Ground-state bootstrap of a soft mode with two components

On the whole of ℝ², with ħ = 1, H = ½(p_x² + p_y²) + V and
  V = 2(x² + y²) + 0.1(x² + y²)² + 2x²y² + 0.5(x² + y²)³ + 2(x³ − 3xy²).
Bound the ground energy E₀ on both sides.

Bounds, including derived ones, are rounded outwards (lower ones down, upper ones up). Widths, growth factors and percentages come from the printed numbers, and keep two significant digits.

Expanded, V = 0.5x⁶ + 1.5x⁴y² + 1.5x²y⁴ + 0.5y⁶ + 0.1x⁴ + 2.2x²y² + 0.1y⁴ + 2x³ − 6xy² + 2x² + 2y². The ground state is invariant under y → −y. The partial derivatives of V are
  V_x = 3x⁵ + 6x³y² + 3xy⁴ + 0.4x³ + 4.4xy² + 6x² − 6y² + 4x
  V_y = 3x⁴y + 6x²y³ + 3y⁵ + 4.4x²y + 0.4y³ − 12xy + 4y
Stationarity, ⟨[H, O]⟩ = 0, gives
  O = xp_x: ⟨p_x²⟩ = 3⟨x⁶⟩ + 6⟨x⁴y²⟩ + 3⟨x²y⁴⟩ + 0.4⟨x⁴⟩ + 4.4⟨x²y²⟩ + 6⟨x³⟩ − 6⟨xy²⟩ + 4⟨x²⟩
  O = yp_y: ⟨p_y²⟩ = 3⟨x⁴y²⟩ + 6⟨x²y⁴⟩ + 3⟨y⁶⟩ + 4.4⟨x²y²⟩ + 0.4⟨y⁴⟩ − 12⟨xy²⟩ + 4⟨y²⟩
  O = p_x: 3⟨x⁵⟩ + 6⟨x³y²⟩ + 3⟨xy⁴⟩ + 0.4⟨x³⟩ + 4.4⟨xy²⟩ + 6⟨x²⟩ − 6⟨y²⟩ + 4⟨x⟩ = 0
So E₀ = ⟨ε⟩, with ε = 2x⁶ + 6x⁴y² + 6x²y⁴ + 2y⁶ + 0.3x⁴ + 6.6x²y² + 0.3y⁴ + 5x³ − 15xy² + 4x² + 4y².

Every state has ⟨O†O⟩ ≥ 0, and the ground state also has ⟨O†[H, O]⟩ ≥ 0, as O cannot lower its energy. For O = ∂_x + W, with a polynomial W, these are ⟨P⟩ ≥ 0 and ⟨N⟩ ≥ 0, where
  P = xV_x + W² − W_x, N = ½V_xx − 2WV_x + 0.5|∇W|², and likewise in the other variables.

From below:
  O = ∂_x + 2.1x + 0.84x² − 0.73y² + 0.26x³ + 0.65xy²: P₁ = 3.0676x⁶ + 6.338x⁴y² + 3.4225x²y⁴ + 0.4368x⁵ + 0.7124x³y² − 0.949xy⁴ + 2.1976x⁴ + 5.9036x²y² + 0.5329y⁴ + 9.528x³ − 9.066xy² + 7.63x² − 0.65y² − 1.68x − 2.1
  O = ∂_y + 2.2y − 1.7xy + 0.6x²y + 0.26y³: P₂ = 3.36x⁴y² + 6.312x²y⁴ + 3.0676y⁶ − 2.04x³y² − 0.884xy⁴ + 9.93x²y² + 1.544y⁴ − 19.48xy² − 0.6x² + 8.06y² + 1.7x − 2.2
  ε − 0.504P₁ − 0.496P₂ − 0.004V_x = 0.4539296x⁶ + 1.139088x⁴y² + 1.144308x²y⁴ + 0.4784704y⁶ − 0.2321472x⁵ + 0.6287904x³y² + 0.90476xy⁴ − 0.8075904x⁴ − 1.3006944x²y² − 0.7344056y⁴ + 0.196288x³ − 0.786256xy² + 0.42808x² + 0.35384y² − 0.01248x + 2.1496
This equals 2.147 + Σ vᵀGv, where the positive pivots of G's Gaussian elimination show that it is a sum of squares:
  v = (xy², x³, y², x², x, 1), G = [0.496308, 0.390544, 0.14938, −0.0646, −0.421, 0.00538; 0.390544, 0.4539296, 0.1449952, −0.1160736, −0.429, 0.00641; 0.14938, 0.1449952, 0.0635944, −0.0368472, −0.140508, 0.00142; −0.0646, −0.1160736, −0.0368472, 0.0504096, 0.091734, −0.00182; −0.421, −0.429, −0.140508, 0.091734, 0.43172, −0.00624; 0.00538, 0.00641, 0.00142, −0.00182, −0.00624, 0.0026], pivots ≈ 0.50, 0.15, 0.013, 0.011, 0.0059, 0.0025
  v = (y³, x²y, xy, y), G = [0.4784704, 0.324, 0.303, −0.399; 0.324, 0.358, 0.234, −0.306; 0.303, 0.234, 0.227, −0.258; −0.399, −0.306, −0.258, 0.351], pivots ≈ 0.48, 0.14, 0.029, 0.0089
Hence E₀ ≥ 2.147.

From above:
  O = ∂_x + 4.4x − 0.2y² + 0.2xy²: N₃ = −1.2x⁶y² − 2.4x⁴y⁴ − 1.2x²y⁶ + 1.2x⁵y² + 2.4x³y⁴ + 1.2xy⁶ − 26.4x⁶ − 52.96x⁴y² − 28.16x²y⁴ − 2.24x³y² + 4.16xy⁴ + 3.98x⁴ − 28.84x²y² − 0.88y⁴ − 52.8x³ + 54.24xy² − 34.6x² + 3.16y² + 6x + 11.68
  O = ∂_y + 4.9y + 0.2xy − 0.2x²y: N₄ = 1.2x⁶y² + 2.4x⁴y⁴ + 1.2x²y⁶ − 1.2x⁵y² − 2.4x³y⁴ − 1.2xy⁶ − 27.64x⁴y² − 58.64x²y⁴ − 29.4y⁶ − 6.56x³y² − 0.16xy⁴ + 1.52x⁴ − 27.64x²y² + 3.58y⁴ − 0.04x³ + 115.92xy² + 1.24x² − 38.58y² − 5.02x + 14.005
  −ε − 0.1N₃ − 0.1N₄ = 0.64x⁶ + 2.06x⁴y² + 2.68x²y⁴ + 0.94y⁶ + 0.88x³y² − 0.4xy⁴ − 0.85x⁴ − 0.952x²y² − 0.57y⁴ + 0.284x³ − 2.016xy² − 0.664x² − 0.458y² − 0.098x − 2.5685
This equals −3.8 + Σ vᵀGv:
  v = (xy², x³, y², x², x, 1), G = [2.56, −0.07, −0.2, 0.23, −0.24, −0.72; −0.07, 0.64, 0.21, 0, −0.75, 0.11; −0.2, 0.21, 1.05, 0.574, −0.288, −0.779; 0.23, 0, 0.574, 0.65, 0.032, −0.83; −0.24, −0.75, −0.288, 0.032, 0.996, −0.049; −0.72, 0.11, −0.779, −0.83, −0.049, 1.2315], pivots ≈ 2.6, 0.64, 0.97, 0.27, 0.035, 0.018
  v = (y³, x²y, y), G = [0.94, 0.06, −0.81; 0.06, 2.2, −0.81; −0.81, −0.81, 1.1], pivots ≈ 0.94, 2.2, 0.14
Hence E₀ ≤ 3.8.

Give weight 1 to x and y and weight 3 to each momentum. Both conditions, for all O up to a total weight, and stationarity, for products of two such O, form a semidefinite program in the moments. Its least and greatest ⟨H⟩ bound E₀, and its duals are checked exactly. The width between the bounds is relative to the zero-point energy, E₀ − min V ≈ 2.25.

constraints | free moments | lower | upper | width | seconds
⟨V⟩ with position moments only | 15 | −0.0001 | none | — | 0.01
weight 3, without ⟨O†[H, O]⟩ ≥ 0 | 14 | 2.166 | none | — | 0.02
weight 3 (12 operators) | 19 | 2.166 | 3.17 | 0.45 | 0.05
weight 4 (21 operators) | 34 | 2.239 | 2.292 | 0.024 | 0.09
weight 5 (33 operators) | 52 | 2.25307 | 2.2565 | 0.0015 | 0.2
weight 6 (51 operators) | 70 | 2.2539837 | 2.25411 | 5.6×10⁻⁵ | 0.8
weight 7 (75 operators) | 97 | 2.25399252 | 2.25399273 | 9.3×10⁻⁸ | 2

Trial states give E₀ ≤ 2.315 (Hartree product) and E₀ ≤ 2.25399257 (44 oscillator states a variable). The bootstrap's upper bound passes the first at weight 4.

With constraints left out at weight 5, each bound's distance from the opposite end of the best interval, [2.25399252, 2.25399257], grows by the factor in brackets:

restriction | lower | upper
no O above weight 3 mixes variables | 2.237 (×18) | 2.57 (×130)
⟨O†O⟩ only without momenta | 1.41 (×910) | 2.59 (×130)
⟨O†[H, O]⟩ ≥ 0 only to weight 4, stationarity kept | 2.2526 (×1.5) | 2.268 (×5.6)
⟨O†O⟩ only to weight 4 | 2.243 (×12) | 2.284 (×12)
no O of weight 5 acts on x | 2.2471 (×7.5) | 2.283 (×12)

The same constraints bound other means. The further columns are uncertified.

mean of | certified at weight 5 | a loose optimum at weight 3, without ⟨O†[H, O]⟩ ≥ 0 | Hartree product state
x | [−0.0109, −0.0083] | −0.020 | 0.0095
x² | [0.2029, 0.2046] | 0.23 | 0.19
y² | [0.1995, 0.2009] | 0.22 | 0.19
x²y² | [0.03714, 0.03759] | 0.043 | 0.036
x⁴ | [0.1197, 0.1217] | 0.15 | 0.10
p_x² | [1.3036, 1.3084] | 1.22 | 1.34

O = y + 0.37xy − 0.1x²y − 0.06y³ has zero mean, ⟨O[H, O]⟩ ≤ 0.4708 and ⟨O²⟩ ≥ 0.1945, so E₁ − E₀ ≤ 2.421 (diagonalization gives 2.356). A Gaussian with variances 0.18 and 0.18 gives E₀ ≤ 2.3396, above the best upper bound by 3.8% of the zero-point energy. The harmonic approximation min V + ½Σω, with min V ≈ 0 and ω ≈ 2, 2, gives 2, which is provably too low.